Low levels of a sum of two powers in four dimensions, bounded by tangent power laws

In the continuum in four dimensions, H = −∇² + V(r) (ħ = 1, mass ½), with V(r) = r³ + 15√r. A level (n,ℓ) has n radial nodes and angular momentum ℓ. Bound (0,0), (0,1), (1,0), (0,2), (0,3), (1,2), (0,4), (2,1) and (3,0), with errors relative to each level's kinetic energy.

Bounds are rounded outwards (lower ones down, upper ones up). Errors and gaps come from the printed numbers.

Here V′ = 7.5/√r + 3r² is positive, and V″ = 6r − 3.75/r^(3/2). If V is a convex function of h(r), each tangent c + a h lies below V and bounds every level from below, by min–max. Concavity gives upper bounds. Any contact radius t is valid. The tables round the best t, and give the tangent's a and c, the level in the potential a h, and the bound that results. Errors are measured from the middle of the node count's intervals, in the last table.

For h = −1/r, rV″ + 2V′ = 11.25/√r + 12r² is positive, so V is convex in h. Then a = 7.5t^(3/2) + 3t⁴ and c = 22.5√t + 4t³. The Coulomb levels give E ≥ c − 0.25a²/N², with N = n + ℓ + 1.5. This is best where t³V′ = 7.5t^(5/2) + 3t⁵ equals 2N².
level | N | t | a | c | level of a h | lower | error
(0,0) | 1.5 | 0.76 | 5.970 | 21.371 | −3.960 | 17.41 | 40%
(0,1) | 2.5 | 1.06 | 11.9725 | 27.929 | −5.734 | 22.19 | 28%
(1,0) | 2.5 | 1.06 | 11.9725 | 27.929 | −5.734 | 22.19 | 66%
(0,2) | 3.5 | 1.28 | 18.914 | 33.844 | −7.301 | 26.54 | 23%
(0,3) | 4.5 | 1.47 | 27.376 | 39.99 | −9.25 | 30.7 | 19%
(1,2) | 4.5 | 1.47 | 27.376 | 39.99 | −9.25 | 30.7 | 47%
(0,4) | 5.5 | 1.63 | 36.785 | 46.05 | −11.18 | 34.8 | 17%
(2,1) | 4.5 | 1.47 | 27.376 | 39.99 | −9.25 | 30.7 | 66%
(3,0) | 4.5 | 1.47 | 27.376 | 39.99 | −9.25 | 30.7 | 81%

For h = √r, rV″ + V′/2 = 7.5r² is positive, so V is convex in h. Then a = 15 + 6t^(5/2) and c = −5t³. By scaling, E ≥ c + ε a^(4/5), where ε is a node-count bound for −∇² + √r.
level | ε | t | a | c | level of a h | lower | error
(0,0) | 2.0862 | 0.86 | 19.115 | −3.180 | 22.103 | 18.92 | 8.5%
(0,1) | 2.4885 | 1.13 | 23.144 | −7.214 | 30.725 | 23.51 | 8.5%
(1,0) | 2.7077 | 1.27 | 25.906 | −10.242 | 36.586 | 26.34 | 18%
(0,2) | 2.8118 | 1.34 | 27.4713 | −12.031 | 39.819 | 27.78 | 8.1%
(0,3) | 3.0874 | 1.52 | 32.0907 | −17.559 | 49.510 | 31.95 | 7.4%
(1,2) | 3.242 | 1.62 | 35.04 | −21.26 | 55.78 | 34.5 | 17%
(0,4) | 3.3303 | 1.68 | 36.9495 | −23.708 | 59.782 | 36.07 | 6.8%
(2,1) | 3.3963 | 1.72 | 38.28 | −25.44 | 62.72 | 37.2 | 23%
(3,0) | 3.5508 | 1.82 | 41.812 | −30.14 | 70.37 | 40.2 | 27%

For h = r³, rV″ − 2V′ = −18.75/√r is negative, so V is concave in h. Then a = 2.5/t^(5/2) + 1 and c = 12.5√t. By scaling, E ≤ c + ε a^(2/5), where ε is a node-count bound for −∇² + r³.
level | ε | t | a | c | level of a h | upper | error
(0,0) | 4.79 | 0.95 | 3.84205 | 12.18349 | 8.20655 | 20.40 | 23%
(0,1) | 7.6472 | 1.2 | 2.5848 | 13.693 | 11.181 | 24.88 | 12%
(1,0) | 11.128 | 1.43 | 2.0224 | 14.948 | 14.749 | 29.70 | 21%
(0,2) | 10.693 | 1.4 | 2.0780 | 14.790 | 14.327 | 29.12 | 7.7%
(0,3) | 13.889 | 1.57 | 1.8095 | 15.662 | 17.607 | 33.27 | 5.2%
(1,2) | 17.805 | 1.75 | 1.617 | 16.54 | 21.58 | 38.2 | 12%
(0,4) | 17.213 | 1.72 | 1.64435 | 16.394 | 21.002 | 37.40 | 3.9%
(2,1) | 21.715 | 1.89 | 1.509 | 17.18 | 25.60 | 42.8 | 14%
(3,0) | 25.631 | 2 | 1.442 | 17.68 | 29.67 | 47.4 | 15%

A validated node count gives the true levels. They are shown with the gap between the best bounds above, the uncertified kinetic energy and mean radius, and the local power 1 + rV″/V′ there:
level | E between | envelope gap | ⟨T⟩ | ⟨r⟩ | power
(0,0) | 19.324 and 19.325 | 31% | 4.78 | 0.857 | 1.03
(0,1) | 24.071 and 24.072 | 21% | 6.61 | 1.12 | 1.37
(1,0) | 27.857 and 27.858 | 39% | 8.59 | 1.25 | 1.53
(0,2) | 28.468 and 28.469 | 16% | 8.51 | 1.33 | 1.62
(0,3) | 32.722 and 32.723 | 13% | 10.5 | 1.50 | 1.81
(1,2) | 36.69 and 36.70 | 29% | 12.8 | 1.58 | 1.89
(0,4) | 36.918 and 36.919 | 11% | 12.5 | 1.66 | 1.97
(2,1) | 40.73 and 40.74 | 37% | 15.1 | 1.65 | 1.96
(3,0) | 44.85 and 44.86 | 41% | 17.4 | 1.73 | 2.03

Of the eight steps between these levels in order of energy, the envelopes prove (0,0) < (0,1), (0,1) < (1,0), (0,2) < (0,3) and (0,3) < (1,2).